Exactly solvable pieces for the spin-1/2 Heisenberg model on the frustrated bilayer kagome lattice, J = (1/3, 1/2, 1)

Spins 1/2 sit on the infinite frustrated bilayer kagome lattice. Its 2D cell has six sites (A1 to A6), and A3(−1,1) is A3 shifted by (−1,1) cells. Each cell's 27 bonds form three symmetry classes:
class 1, J₁ = 1/3: A1–A3, A1–A3(−1,1), A1–A5, A1–A5(0,1), A2–A4, A2–A4(1,−1), A2–A6, A2–A6(1,0), A3–A5, A3–A5(1,0), A4–A6, A4–A6(0,1) (in a layer, making separate nets)
class 2, J₂ = 1/2: A1–A4, A2–A3, A5–A6 (rungs, making dimers)
class 3, J₃ = 1: A1–A2, A1–A2(−1,1), A1–A6, A1–A6(0,1), A2–A5, A2–A5(1,0), A3–A4, A3–A4(1,−1), A3–A6, A3–A6(1,0), A4–A5, A4–A5(0,1) (diagonals between the layers, making a connected net)
H = Σ J Sᵢ·Sⱼ counts each bond once, with ħ = 1. Bound the ground-state energy per site, e.

Decimal bounds are rounded outwards (lower ones down, upper ones up). Gaps and percentages come from the printed numbers.

Let cₖ be the mean of ⟨S·S⟩ over class k. The classes have 2, 1/2 and 2 bonds per site, so e = (2/3)c₁ + (1/4)c₂ + 2c₃. An operator inequality on a small piece, averaged over its symmetry copies, constrains c₁, c₂ and c₃ in any state. Minimizing e under such constraints gives a lower bound. A piece's sites are numbered as listed, and a sum of spins shares its letter with its quantum number.

Single bonds allow −3/4 ≤ c₁, c₂, c₃ ≤ 1/4, so e ≥ −35/16, with the optimum c = (−3/4, −3/4, −3/4).

Stars.
(a) On the four-arm star {A1, A2, A6, A6(0,1), A2(−1,1)}, K = S₂+S₃+S₄+S₅ and T = S₁+K give S₁·K = (1/2)T(T+1) − (1/2)K(K+1) − 3/8, with minimum −3/2 at (K, T) = (2, 3/2) (next −1 at (1, 1/2), then 0 at (0, 1/2)). Its four bonds of class 3 give 4c₃ ≥ −3/2, which the last optimum's −3 violates.
(b) On the five-arm star {A1, A2, A4, A6, A6(0,1), A2(−1,1)}, K = S₂+…+S₆ and T = S₁+K give S₁·K = (1/2)T(T+1) − (1/2)K(K+1) − 3/8, with minimum −7/4 at (K, T) = (5/2, 2) (next −5/4 at (3/2, 1), then −3/4 at (1/2, 0)). Its bonds 1–3 (class 2) and 1–2, 1–4, 1–5, 1–6 (class 3) give c₂ + 4c₃ ≥ −7/4, which the last optimum's −15/4 violates.
(c) On the eight-arm star {A1, A2, A3, A5, A6, A5(0,1), A6(0,1), A2(−1,1), A3(−1,1)}, K = S₂+…+S₉ and T = S₁+K give S₁·K = (1/2)T(T+1) − (1/2)K(K+1) − 3/8, with minimum −5/2 at (K, T) = (4, 7/2) (next −2 at (3, 5/2), then −3/2 at (2, 3/2)). Its bonds 1–3, 1–4, 1–6, 1–9 (class 1) and 1–2, 1–5, 1–7, 1–8 (class 3) give 4c₁ + 4c₃ ≥ −5/2, which the last optimum's −6 violates.
By (a), (b) and (c), e = (1/12)(4c₃) + (1/4)(c₂ + 4c₃) + (1/6)(4c₁ + 4c₃) ≥ −1/8 − 7/16 − 5/12 = −47/48, now at c = (−1/4, −1/4, −3/8).

Simplices.
(d) On the triangle {A1, A2, A6}, T = S₁+S₂+S₃ gives S₁·S₂ + S₁·S₃ + S₂·S₃ = (1/2)T(T+1) − 9/8, with minimum −3/4 at T = 1/2 (next 3/4 at 3/2). Its bonds 2–3 (class 1) and 1–2, 1–3 (class 3) give c₁ + 2c₃ ≥ −3/4, which the last optimum's −1 violates.
(e) On the 5-site simplex {A1, A2, A4, A5, A6}, T = S₁+…+S₅ gives (the sum of all pairs' products among S₁, S₂, S₃, S₄, S₅) = (1/2)T(T+1) − 15/8, with minimum −3/2 at T = 1/2 (next 0 at 3/2, then 5/2 at 5/2). Its bonds 1–4, 2–3, 2–5, 3–5 (class 1), 1–3, 4–5 (class 2) and 1–2, 1–5, 2–4, 3–4 (class 3) give 4c₁ + 2c₂ + 4c₃ ≥ −3/2, which the last optimum's −3 violates.
By (a), (d) and (e), e = (7/24)(4c₃) + (1/6)(c₁ + 2c₃) + (1/8)(4c₁ + 2c₂ + 4c₃) ≥ −7/16 − 1/8 − 3/16 = −3/4, now at c = (0, 0, −3/8).

Complete multipartite pieces gain nothing, as c = (0, 0, −3/8) still satisfies all 17 inequalities kept for these pieces, which aren't listed here.

Pieces with weighted inner bonds.
(f) On the bow tie {A1, A2, A6, A6(0,1), A2(−1,1)}, K = S₂+S₃, L = S₄+S₅, M = K+L and T = S₁+M give 2S₁·M + S₄·S₅ + S₂·S₃ = T(T+1) − M(M+1) + (1/2)L(L+1) + (1/2)K(K+1) − 9/4, with minimum −5/2 at (K, L, M, T) = (0, 1, 1, 1/2) and (1, 1, 2, 3/2) (next −3/2 at (0, 0, 0, 1/2) and (1, 1, 1, 1/2)), up to swapping like groups of sites. Its bonds 2–3, 4–5 (class 1) and 1–2, 1–3, 1–4, 1–5 (class 3), counted with their weights, give 2c₁ + 8c₃ ≥ −5/2, which the last optimum's −3 violates.
(g) On the 6-site piece {A1, A4, A2, A6, A6(0,1), A2(−1,1)}, K = S₃+S₄, L = S₅+S₆, M = K+L, N = S₂+M and T = S₁+N give 5S₁·N + S₂·M + S₅·S₆ + S₃·S₄ = (5/2)T(T+1) − 2N(N+1) − (1/2)M(M+1) + (1/2)L(L+1) + (1/2)K(K+1) − 15/4, with minimum −29/4 at (K, L, M, N, T) = (1, 1, 2, 3/2, 1) and (1, 1, 2, 5/2, 2) (next −25/4 at (0, 1, 1, 3/2, 1)), up to swapping like groups of sites. Its six class-1, one class-2 and four class-3 bonds, counted with their weights, give 6c₁ + 5c₂ + 20c₃ ≥ −29/4, which the last optimum's −15/2 violates.
(h) On the 9-site piece {A1, A2, A3, A5, A6, A5(0,1), A6(0,1), A2(−1,1), A3(−1,1)}, K = S₂+S₃+S₄+S₅, L = S₆+S₇+S₈+S₉, M = K+L and T = S₁+M give 2S₁·M + S₆·S₇ + S₆·S₈ + S₆·S₉ + S₇·S₈ + S₇·S₉ + S₈·S₉ + S₂·S₃ + S₂·S₄ + S₂·S₅ + S₃·S₄ + S₃·S₅ + S₄·S₅ = T(T+1) − M(M+1) + (1/2)L(L+1) + (1/2)K(K+1) − 15/4, with minimum −4 at (K, L, M, T) = (0, 1, 1, 1/2) and (1, 1, 2, 3/2) (next −3), up to swapping like groups of sites. Its eight class-1, four class-2 and eight class-3 bonds, counted with their weights, give 12c₁ + 4c₂ + 12c₃ ≥ −4, which the last optimum's −9/2 violates.
By (f), (g) and (h), e = (65/492)(2c₁ + 8c₃) + (19/492)(6c₁ + 5c₂ + 20c₃) + (7/492)(12c₁ + 4c₂ + 12c₃) ≥ −325/984 − 551/1968 − 7/123 = −1313/1968, now at c = (11/164, −35/164, −27/82).

Trial states give upper bounds.
Put A2, A4 and A6 down and A1, A3 and A5 up in every cell. Then 0 of 12, 3 of 3 and 12 of 12 bonds are antiparallel, so c = (1/4, −1/4, −1/4) and e ≤ −19/48 < −0.3958.
On each antiparallel bond of class 3, with i up and j down, now apply exp(−2iθ SˣᵢSʸⱼ), and write s = sin θ, u = cos θ. These gates commute, and a partner of spin S shortens a site's mean spin by u^(2S). Summing 2S over a site's partners gives m = 4. With g = uᵐ⁻¹, a gated bond's ⟨S·S⟩ is multiplied by gᵢgⱼ + s(gᵢ + gⱼ), and any other's by u^(2S) for each partner that its ends don't share:
  c₁ = (1/4)u⁶
  c₂ = −(1/4)u⁸
  c₃ = −(1/4)u⁶ − (1/2)su³
At s = 0.3, c ≈ (0.1884, −0.1714, −0.3186) and e ≤ −0.5544.

Each row keeps the pieces above it, except in the last column. Gaps run from the exact fractions above to the −0.5544 of the gated state, relative to its magnitude.
pieces added | inequalities kept for these pieces (the strongest for each left side) | e ≥ | gap | e ≥ from these and single bonds
single bonds | 6 | −2.1875 | 295% | −2.1875
stars | 19 | −0.9792 | 77% | −0.9792
simplices | 6 | −0.7500 | 35% | −0.8959
complete multipartite pieces | 17 | −0.7500 | 35% | −1.2709
pieces with weighted inner bonds | 303 | −0.6672 | 20% | −0.6672
The last column also rests on:
  2c₁ + 2c₂ + 4c₃ ≥ −2, from equal weights on the square pyramid {A5, A1, A3, A2, A4}
  for simplices, e = (7/12)(−c₁) + (3/4)(c₁ + 2c₃) + (1/8)(4c₁ + 2c₂ + 4c₃) ≥ −7/48 − 9/16 − 3/16 = −43/48
  for complete multipartite pieces, e = (5/12)(−c₂) + (2/3)c₃ + (1/3)(2c₁ + 2c₂ + 4c₃) ≥ −5/48 − 1/2 − 2/3 = −61/48
Of the inequalities kept in all rows together, 336 aren't printed above, as no bound in the table needs them.

So −0.6672 ≤ e ≤ −0.5544. The gated state leaves slack 0.3280 in (f), 1.1514 in (g) and 1.7520 in (h). Multiplied by 65/492, 19/492 and 7/492, that is 38%, 39% and 22% of the gap of 0.1128 (99% in all, owing to rounding). With e ≤ −0.5544, single bonds and the lettered inequalities force c₁ ≥ −0.163; c₂ ≥ −0.628; −0.375 ≤ c₃ ≤ −0.243.

Varying J₂ alone also uses:
  8c₁ + 12c₃ ≥ −4, from weights 2 (1–2, 1–3, 1–4, 1–5, 1–6, 1–7, 1–8, 1–9) and 1 (2–3, 4–5, 6–7, 8–9) on the four-triangle windmill {A1, A2, A5, A3, A6, A5(0,1), A2(−1,1), A6(0,1), A3(−1,1)}
The bound is then a broken line:
J₂ | optimal c | e ≥
0 to 4/27 | (−1/20, 1/20, −3/10) | −19/30 + (1/40)J₂
4/27 to 64/63 | (11/164, −35/164, −27/82) | −151/246 − (35/328)J₂
64/63 to 22/21 | (1/14, −1/4, −9/28) | −25/42 − (1/8)J₂
22/21 to 2 | (1/4, −3/4, −1/4) | −1/3 − (3/8)J₂